Building Bazley's bound for ¹A₁, ³A₁ and ³E in HeH₄⁴⁺ (trigonal bipyramid, R = 1 bohr)

Two electrons move in the continuum around fixed nuclei: He and H(1) are the poles of a trigonal bipyramid with every edge R, and H(2), H(3) and H(4) go round its equator, where R = 1. In atomic units Ĥ = h₁ + h₂ + 1/r₁₂, with h = −∇²/2 − 2/r_He − 1/r_H(1) − 1/r_H(2) − 1/r_H(3) − 1/r_H(4). Energies omit the nuclear repulsion, 6·1/1 + 3·2/1 + 2/1.633 ≈ 13.225. The point group is C3v, with He at (0, 0, 0.68), H(1) at (0, 0, −0.95) and H(2) at (0.58, 0, −0.14) and the others placed by symmetry. In each of the sectors ¹A₁ (totally symmetric), ³A₁ and ³E (transforming like x), the levels are E₀ ≤ E₁ ≤ …, with each multiplet counted once. Which configurations carry the lower bound on E₀?

Bounds are rounded outwards (lower ones down, upper ones up). Gaps and percentages come from the printed numbers.

The states of h below −0.92 are counted by the eigenvalues above 1 of its Birman–Schwinger kernel. Expanding that in 1925 Sturmians, with a bound on the rest, shows that eigenvalue number 30 is at most 0.944, so there are only 29: 10×a₁ + 9×e + a₂. Gaussian orbitals |i⟩ approximate those, and 4×a₁ + 3×e more, marked °, allow for correlation. Bounds on their residuals prove h ≥ Σ eᵢ|i⟩⟨i| − 0.92(1 − P), where P projects on all 39. These are the main ones used below, with their radius about the centre of charge, their mean inverse distance from each kind of centre (which shows where they sit) and their e:

orbital | √⟨r²⟩ | ⟨1/r_He⟩ | ⟨1/r_H(1)⟩ | ⟨1/r_H(2)⟩ | e
1a₁ | 0.804 | 1.72 | 0.90 | 1.29 | −6.075
2a₁ | 1.10 | 1.42 | 1.24 | 1.01 | −4.189
1e | 1.23 | 0.88 | 0.77 | 1.06 | −3.426
3a₁ | 1.83 | 0.73 | 0.74 | 0.72 | −2.524
2e | 1.9 | 0.66 | 0.62 | 0.62 | −1.971
3e | 2.0 | 0.56 | 0.53 | 0.62 | −1.859
5a₁ | 2.5 | 0.59 | 0.54 | 0.50 | −1.822
4e | 2.7 | 0.47 | 0.44 | 0.52 | −1.660
6a₁ | 3.5 | 0.40 | 0.38 | 0.40 | −1.339
10a₁ | 4.4 | 0.34 | 0.31 | 0.30 | −1.039
9e | 4.7 | 0.29 | 0.28 | 0.31 | −0.978
11a₁° | 2.3 | 0.86 | 0.83 | 0.88 | −0.622
14a₁° | 2.2 | 1.88 | 0.76 | 0.80 | −0.140
12e° | 2.3 | 0.81 | 0.73 | 1.10 | −0.101

Without repulsion a configuration has its bare energy, the sum of its e. A state with an electron outside P is only known to lie above −6.075 − 0.92 = −6.995, a ceiling on every bound from these orbitals. Bazley's projection restores part of the repulsion: by Cauchy–Schwarz, 1/r₁₂ is at least the operator that is (Q r₁₂ Q)⁻¹ on a set Q of configurations and 0 elsewhere, so that replacement lowers every level. A bound is set either by an eigenvalue of the matrix inside Q or by something left outside. Q starts from the lowest configuration. Each later step adds the lowest one outside if that holds the bound down, and otherwise the one that gains most at that step. The first few give a certificate: with their bare energies D on a diagonal and a rounded matrix M ≥ Q r₁₂ Q, completing squares in D + M⁻¹ − x leaves as many negative ones as there are eigenvalues below x. That is done with the exact M⁻¹ and shown rounded, without terms under 0.0005, and rounding M and x can leave it a little below the table's row for the same configurations. The conclusions use each table's last row, and not these short certificates.

¹A₁ has 14·15/2 (a₁⊗a₁) + 12·13/2 (e⊗e) + 1·2/2 (a₂⊗a₂) = 184 configurations. From above, 128 correlated Gaussians give −10.9507, which leaves 1.1993 to recover from bare (1a₁)².

added to Q | its bare energy | bound set by | E₀ ≥ | recovered
(1a₁)² | −6.075 − 6.075 = −12.150 | Q's matrix | −11.160 | 82.5%
1a₁ 3a₁ | −6.075 − 2.524 = −8.599 | Q's matrix | −11.132 | 84.9%
(2a₁)² | −4.189 − 4.189 = −8.378 | Q's matrix | −11.113 | 86.5%
(1e)² | −3.426 − 3.426 = −6.852 | Q's matrix | −11.095 | 88.0%
1a₁ 11a₁° | −6.075 − 0.622 = −6.697 | Q's matrix | −11.086 | 88.7%
1a₁ 6a₁ | −6.075 − 1.339 = −7.414 | Q's matrix | −11.073 | 89.8%
1e 4e | −3.426 − 1.660 = −5.086 | Q's matrix | −11.068 | 90.2%
all 184 |  | Q's matrix | −11.005 | 95.5%

For the first three, with x = −11.114:

rows of M | rows of M⁻¹, to four decimals | diagonal of D + M⁻¹ − x
1.010  −0.249  0.201 | 1.0470  0.1266  −0.1293 | 0.0110
−0.249  1.818  −0.236 | 0.1266  0.5777  0.0794 | 3.0927
0.201  −0.236  1.397 | −0.1293  0.0794  0.7478 | 3.4838

The quadratic form is about 3.484(v₃ − 0.037v₁ + 0.023v₂)² + 3.091(v₂ + 0.042v₁)² + 0.0008v₁². Outside Q nothing is below 1a₁ 2a₁ at −10.264, so E₀ ≥ −11.114, against the table's −11.113.

³A₁ has 14·13/2 (a₁⊗a₁) + 12·11/2 (e⊗e) = 157 configurations. From above, 128 correlated Gaussians give −9.4984, which leaves 0.7656 to recover from bare 1a₁ 2a₁.

added to Q | its bare energy | bound set by | E₀ ≥ | recovered
1a₁ 2a₁ | −6.075 − 4.189 = −10.264 | Q's matrix | −9.579 | 89.5%
2a₁ 3a₁ | −4.189 − 2.524 = −6.713 | Q's matrix | −9.559 | 92.1%
1a₁ 5a₁ | −6.075 − 1.822 = −7.897 | Q's matrix | −9.554 | 92.7%
2a₁ 11a₁° | −4.189 − 0.622 = −4.811 | Q's matrix | −9.549 | 93.4%
2a₁ 6a₁ | −4.189 − 1.339 = −5.528 | Q's matrix | −9.542 | 94.3%
1a₁ 14a₁° | −6.075 − 0.140 = −6.215 | Q's matrix | −9.539 | 94.7%
1a₁ 10a₁ | −6.075 − 1.039 = −7.114 | Q's matrix | −9.536 | 95.1%
all 157 |  | Q's matrix | −9.510 | 98.5%

For the first three, with x = −9.555:

rows of M | rows of M⁻¹, to four decimals | diagonal of D + M⁻¹ − x
1.459  −0.316  −0.210 | 0.7149  0.1012  0.0529 | 0.0059
−0.316  2.126  0.204 | 0.1012  0.4885  −0.0320 | 3.3305
−0.210  0.204  2.448 | 0.0529  −0.0320  0.4157 | 2.0737

The quadratic form is about 3.330(v₂ + 0.030v₁ − 0.010v₃)² + 2.073(v₃ + 0.026v₁)² + 0.0015v₁². Outside Q nothing is below 1a₁ 3a₁ at −8.599, so E₀ ≥ −9.555, against the table's −9.554.

³E has 14·12 (a₁⊗e) + 12·11/2 (e⊗e) + 12·1 (e⊗a₂) = 246 configurations. From above, 128 correlated Gaussians give −8.7466, which leaves 0.7544 to recover from bare 1a₁ 1e.

added to Q | its bare energy | bound set by | E₀ ≥ | recovered
1a₁ 1e | −6.075 − 3.426 = −9.501 | Q's matrix | −8.828 | 89.2%
1a₁ 4e | −6.075 − 1.660 = −7.735 | Q's matrix | −8.817 | 90.7%
1e 3a₁ | −3.426 − 2.524 = −5.950 | Q's matrix | −8.808 | 91.9%
1a₁ 12e° | −6.075 − 0.101 = −6.176 | Q's matrix | −8.804 | 92.4%
1a₁ 9e | −6.075 − 0.978 = −7.053 | Q's matrix | −8.798 | 93.2%
1e 3e | −3.426 − 1.859 = −5.285 | Q's matrix | −8.795 | 93.6%
2a₁ 2e | −4.189 − 1.971 = −6.160 | Q's matrix | −8.792 | 94.0%
all 246 |  | Q's matrix | −8.760 | 98.2%

For the first three, with x = −8.809:

rows of M | rows of M⁻¹, to four decimals | diagonal of D + M⁻¹ − x
1.485  −0.287  −0.218 | 0.6976  0.0730  0.0689 | 0.0056
−0.287  2.650  0.097 | 0.0730  0.3856  −0.0102 | 1.4596
−0.218  0.097  2.104 | 0.0689  −0.0102  0.4829 | 3.3419

The quadratic form is about 3.342(v₃ + 0.021v₁ − 0.003v₂)² + 1.460(v₂ + 0.050v₁)² + 0.0005v₁². Outside Q nothing is below 1a₁ 2e at −8.046, so E₀ ≥ −8.809, against the table's −8.808.

Taking out of the full Q every configuration with an orbital of one symmetry lowers the bounds by:

orbitals | ¹A₁ | ³A₁ | ³E
a₁ | 1.145 (to bare (1a₁)²) | 0.754 (to bare 1a₁ 2a₁) | 0.741 (to bare 1a₁ 1e)
e | 0.043 | 0.009 | 0.741 (to bare 1a₁ 1e)
a₂ | under 0.001 | unused | under 0.001

The full bounds took 31 s. In the vector that attains each (uncertified), the slack comes from the projected repulsion and from replacing h by e. Those two parts reach from the unrounded bound up to that vector's own true energy, and so need not add up to the gap to the Gaussians' upper bound. That gap is also given relative to the ionization energy (the ion's ground energy, from a separate trial function, less this level's upper bound: −6.073 + 10.950 = 4.877 for ¹A₁, −6.073 + 9.498 = 3.425 for ³A₁, −6.073 + 8.746 = 2.673 for ³E).

sector | leading weights | true − projected repulsion | ⟨h₁ + h₂⟩ − bare | gap
¹A₁ | (1a₁)² 0.985, 1a₁ 3a₁ 0.0042, 1a₁ 2a₁ 0.0032 | 1.1471 − 1.0906 = 0.0565 | 0.0051 | 0.0543 (1.1%)
³A₁ | 1a₁ 2a₁ 0.993, 2a₁ 3a₁ 0.0017, 1a₁ 5a₁ 0.0015 | 0.7436 − 0.7358 = 0.0078 | 0.0036 | 0.0116 (0.34%)
³E | 1a₁ 1e 0.991, 1a₁ 4e 0.0050 | 0.7303 − 0.7192 = 0.0111 | 0.0036 | 0.0134 (0.50%)